Random isotopes in a harmonic three-dimensional Lieb lattice: the zero-point energy

Atoms of mass 1 (A) and 1/4 (B) on the infinite three-dimensional Lieb lattice (A sites at the corners of cubes and B sites on their edges) have one displacement x each. An A site (1/4 of all) has 6 neighbours, and a B site has 2 neighbours. A bond costs ½K(x_i − x_j)², with K = 1. Independently, with probability 1/2, each atom has its mass multiplied by 1/4.
Bound the quantum ground-state energy per atom, e, with ħ = 1.

Bounds and ranges, including those in percent, are rounded outwards (lower ends down, upper ends up). Gaps and other percentages come from the printed bounds.

Let ξ = 1 or 4 be the factor on an atom's inverse mass, so that ξ_k = ⟨ξᵏ⟩ = 5/2, 17/2, 65/2, 257/2, 1025/2. With D the force-constant matrix in mass-weighted coordinates, e = ½ tr √D per atom. This is 1.31296 to 1.31305 if every ξ = 1, and 2.62592 to 2.62610 if every ξ = 4. It is jointly concave in the ξ's and, as a trace norm, jointly convex in their square roots. By Jensen's inequality, the uniform crystal with ξ = 5/2 gives e ≤ 2.077, and that with ξ = 9/4 = ⟨√ξ⟩² gives e ≥ 1.969. The latter is also the energy of two pure domains, up to rounding.

At most μ₀ = 1 mode per atom can have ω > 0. The moments μ_k = tr Dᵏ per atom are sums over closed walks on the atoms. Staying has the weight 6/m on A and 2/m on B, and stepping along a bond −K/m. Using one atom j times brings a factor ξ_j:
μ₁ = (15/2)ξ₁ = 75/4
μ₂ = 57ξ₂ + 12ξ₁² = 1119/2
μ₃ = 438ξ₃ + 252ξ₁ξ₂ = 19590
μ₄ = 3396ξ₄ + 2400ξ₁ξ₃ + 1200ξ₂² + 288ξ₁²ξ₂ = 733386
μ₅ = 26520ξ₅ + 21840ξ₁ξ₄ + 21840ξ₂ξ₃ + 4560ξ₁²ξ₃ + 5520ξ₁ξ₂² = 28564200

Now 2e sums ω over the modes, and μ_k sums ω²ᵏ. By Hölder's inequality, e ≤ ½√(μ₀μ₁) ≤ 2.1651 and e ≥ ½√(μ₁³/μ₂) ≥ 1.7162. Polynomials that are nonnegative for ω ≥ 0 and have no odd power beyond ω, summed over the modes, do better:
(ω − 3)²(ω − 6)²(ω² + 18ω + 99) = ω⁶ − 108ω⁴ + 6075ω² − 26244ω + 32076 ≥ 0, so 52488e ≤ 32076μ₀ + 6075μ₁ − 108μ₂ + μ₃, or e ≤ 2.0033.
ω(ω − 4)²(ω − 6)²(31ω³ + 620ω² + 4444ω + 12000) = 31ω⁸ − 3368ω⁶ + 137968ω⁴ − 3200256ω² + 6912000ω ≥ 0, so 13824000e ≥ 3200256μ₁ − 137968μ₂ + 3368μ₃ − 31μ₄, or e ≥ 1.8848.

Such polynomials with n double roots need the moments up to μ_2n, and the best roots are Gauss nodes. The moments are exact, from an expansion in the fluctuations of ξ with the listed number of terms.
n | μ_2n/μ_(2n−1) | terms | e ≥ | e ≤ | gap/upper bound | seconds from n − 1 to n
2 | 37.4 | 80 | 1.893 | 2.002 | 5.4% | 0.002
3 | 40.1 | 464 | 1.943 | 1.986 | 2.2% | 0.004
4 | 42.1 | 2112 | 1.9577 | 1.9785 | 1.1% | 0.005
5 | 43.6 | 11312 | 1.9649 | 1.9765 | 0.59% | 0.02
6 | 44.7 | 49428 | 1.9700 | 1.9756 | 0.28% | 0.1
8 | 46.1 | 1123160 | 1.97282 | 1.97502 | 0.11% | 4
In all, 1.97282 ≤ e ≤ 1.97502.

The random mixture lies 0.1% to 0.3% above two pure domains, so zero-point motion strictly favours demixing. At other probabilities, with n = 7 or the domains for the lower bound:
probability | μ₁ | μ₂ | e ≥ | e ≤ | excess over domains
0.1 | 9.75 | 162.78 | 1.44425 (domains) | 1.44679 | at most 0.18%
0.25 | 13.125 | 307.5 | 1.6419 | 1.6457 | 0.03% to 0.28%
0.75 | 24.375 | 825 | 2.29968 | 2.30217 | 0.08% to 0.20%
0.9 | 27.75 | 990.78 | 2.49532 | 2.49698 | 0.02% to 0.10%